Whole electrons as constraints: triplet SeF⁺ as its bond stretches, (8e, 6o)

The bond length is set to r = 1.68, 3.4, 4.2 and 5.4 Å. At each point H is the Coulomb Hamiltonian of 8 electrons in the 6 active orbitals of a ³A₂ CASSCF/def2-SVP solution, with 17 inner orbitals (10 a₁, 1 a₂, 3 b₁, 3 b₂) kept full. This finite model is defined by its integrals in double precision, and its lower bounds say nothing about the continuum.

The active orbitals are rotated to diagonalize their Löwdin population on one side of the bond, A (Se), assigned to A if that exceeds ½, and made natural within each side. At 5.4 Å, A has orbitals 1, 2 and 3 of these (C2v labels):
1 (a₁): Se 4pσ
2 (b₁): Se 4pπ
3 (b₂): Se 4pπ
4 (b₁): F 2pπ
5 (b₂): F 2pπ
6 (a₁): F 2pσ

E(r) is H's lowest triplet eigenvalue, in millihartree (mEh) from −2498.560 hartree, and the stretching energy is E(5.4 Å) − E(1.68 Å). Do the density-matrix lower bounds share out fractions of an electron, and what does it buy to forbid that?

Energy bounds are rounded outwards (lower ones down, upper ones up). The gaps and percentages that follow come from the printed numbers, and are rounded up where marked ≤.

⟨H⟩ is linear in the one- and two-electron density matrices (the moments), so its minimum under conditions that every state obeys is a lower bound, here certified in interval arithmetic. The minimizing moments are called the optimum. With annihilators a, occupations n = a†a and their total N, ⟨B†B⟩ ≥ 0 for any linear combination B of monomials aa (D), a†a† (Q) or a†a (G). For aaa (T1) or a†aa (T2), the three-electron terms cancel in ⟨B†B + BB†⟩ ≥ 0. With S_z = S = 1, the sum rules are ⟨X(N↑ − 5)⟩ = ⟨X(N↓ − 3)⟩ = ⟨XS₊⟩ = 0 for X = 1 or a†a.

A count K, meaning a sum of occupations with integer coefficients, has integer eigenvalues, so ⟨(K − j)(K − j − 1)⟩ ≥ 0 for every whole j. This cut is linear in the moments. It says that if ⟨K⟩ has the fractional part f, then K's variance is at least f(1 − f), where G only asks for 0.

Full CI gives a numerically exact trial state Ψ, and a stretching energy of 65.652 mEh. Each lower bound below is followed by its gap to the trial energy, as a share of that. N_A counts the active electrons on A, and is listed by its mean and variance (rounded and uncertified). A ! marks a variance that no state could have.
r | E ≤ | N_A in Ψ | E ≥ by DQG | its N_A | E ≥ by DQG+T1+T2 | its N_A
1.68 Å | 0.318 | 2.840, 0.394 | −0.228 (0.83%) | 2.844, 0.392 | 0.297 (0.032%) | 2.840, 0.393
3.4 Å | 66.773 | 3.001, 0.002 | 66.244 (0.81%) | 3.033, 0.002 ! | 66.772 (≤ 0.0016%) | 3.001, 0.002
4.2 Å | 66.464 | 3.000, 0.000 | 65.274 (1.8%) | 3.058, 0.001 ! | 66.463 (≤ 0.0016%) | 3.000, 0.000
5.4 Å | 65.970 | 3.000, 0.000 | 63.38 (3.9%) | 3.083, 0.001 ! | 65.969 (≤ 0.0016%) | 3.000, 0.000
So at 5.4 Å, DQG shares the charge between the sides as no state or mixture of states could.

At 5.4 Å, Ψ has the leading weights |111221⟩ 1.00 (digits are occupations), and the mean occupations 1.00, 1.00, 1.00, 2.00, 2.00, 1.00. The DQG optimum has 1.04, 1.02, 1.02, 1.78, 1.78, 1.35. A search over coefficients 0 and ±1 now adds, one at a time, cuts that are violated by over 0.001 (n with no arrow counts both spins). Each line describes the optimum under the cuts above it, only the first few are shown, and a sum marked ≈ was taken before rounding.

From DQG, where E ≥ 63.38:
K = N_A = n₁ + n₂ + n₃ has the mean 1.042 + 1.021 + 1.021 ≈ 3.083 and, from its terms' variances and covariances, the variance 0.040 + 0.020 + 0.020 + 2(−0.020 − 0.020 + 0.000) ≈ 0.001, below 0.083×0.917 = 0.076 (in Ψ, 3.000 and 0.000). Imposing ⟨(K − 3)(K − 4)⟩ ≥ 0 gives E ≥ 65.969, with 99.96% of the gap closed.

At 3.4 Å, the orbitals are 1 [Se 4pσ, a₁], 2 [Se 4pπ, b₁], 3 [Se 4pπ, b₂], 4 [F 2pπ, b₁], 5 [F 2pπ, b₂] and 6 [F 2pσ, a₁], with the first 3 on A. Ψ has the leading weights |111221⟩ 0.9977, |211220⟩ 0.0014, |011222⟩ 0.0008, and the mean occupations 1.00, 1.00, 1.00, 2.00, 2.00, 1.00. The DQG optimum has 1.02, 1.01, 1.01, 1.76, 1.76, 1.45. Another triplet lies within 1 mEh of Ψ, so a difference in occupations need not be an error.

From DQG, where E ≥ 66.244:
K = N_A = n₁ + n₂ + n₃ has the mean 1.017 + 1.008 + 1.008 ≈ 3.033 and, from its terms' variances and covariances, the variance 0.018 + 0.008 + 0.008 + 2(−0.008 − 0.008 + 0.000) ≈ 0.002, below 0.033×0.967 = 0.032 (in Ψ, 3.001 and 0.002). Imposing ⟨(K − 3)(K − 4)⟩ ≥ 0 gives E ≥ 66.689, with 84% of the gap closed.

The lower bounds after a few rounds of such cuts, with the share of each gap that the cut for N_A alone closes, and that all of them close (– if the search found none violated by over 0.001, or there was no gap):
r | DQG and cuts | N_A alone | all cuts | DQG+T1+T2 and cuts | N_A alone | all cuts
1.68 Å | −0.228 (0.83%) | – | – | 0.297 (0.032%) | – | –
3.4 Å | 66.689 (0.13%) | 84% (E ≥ 66.689) | 84% | 66.772 (≤ 0.0016%) | – | –
4.2 Å | 66.458 (0.0091%) | 99.5% (E ≥ 66.458) | 99.5% | 66.463 (≤ 0.0016%) | – | –
5.4 Å | 65.969 (≤ 0.0016%) | 99.96% (E ≥ 65.969) | 99.96% | 65.969 (≤ 0.0016%) | – | –

In this orbital space the stretching energy is at least 63.38 − 0.318 = 63.062 mEh by DQG, and at least 65.969 − 0.318 = 65.651 by DQG+T1+T2.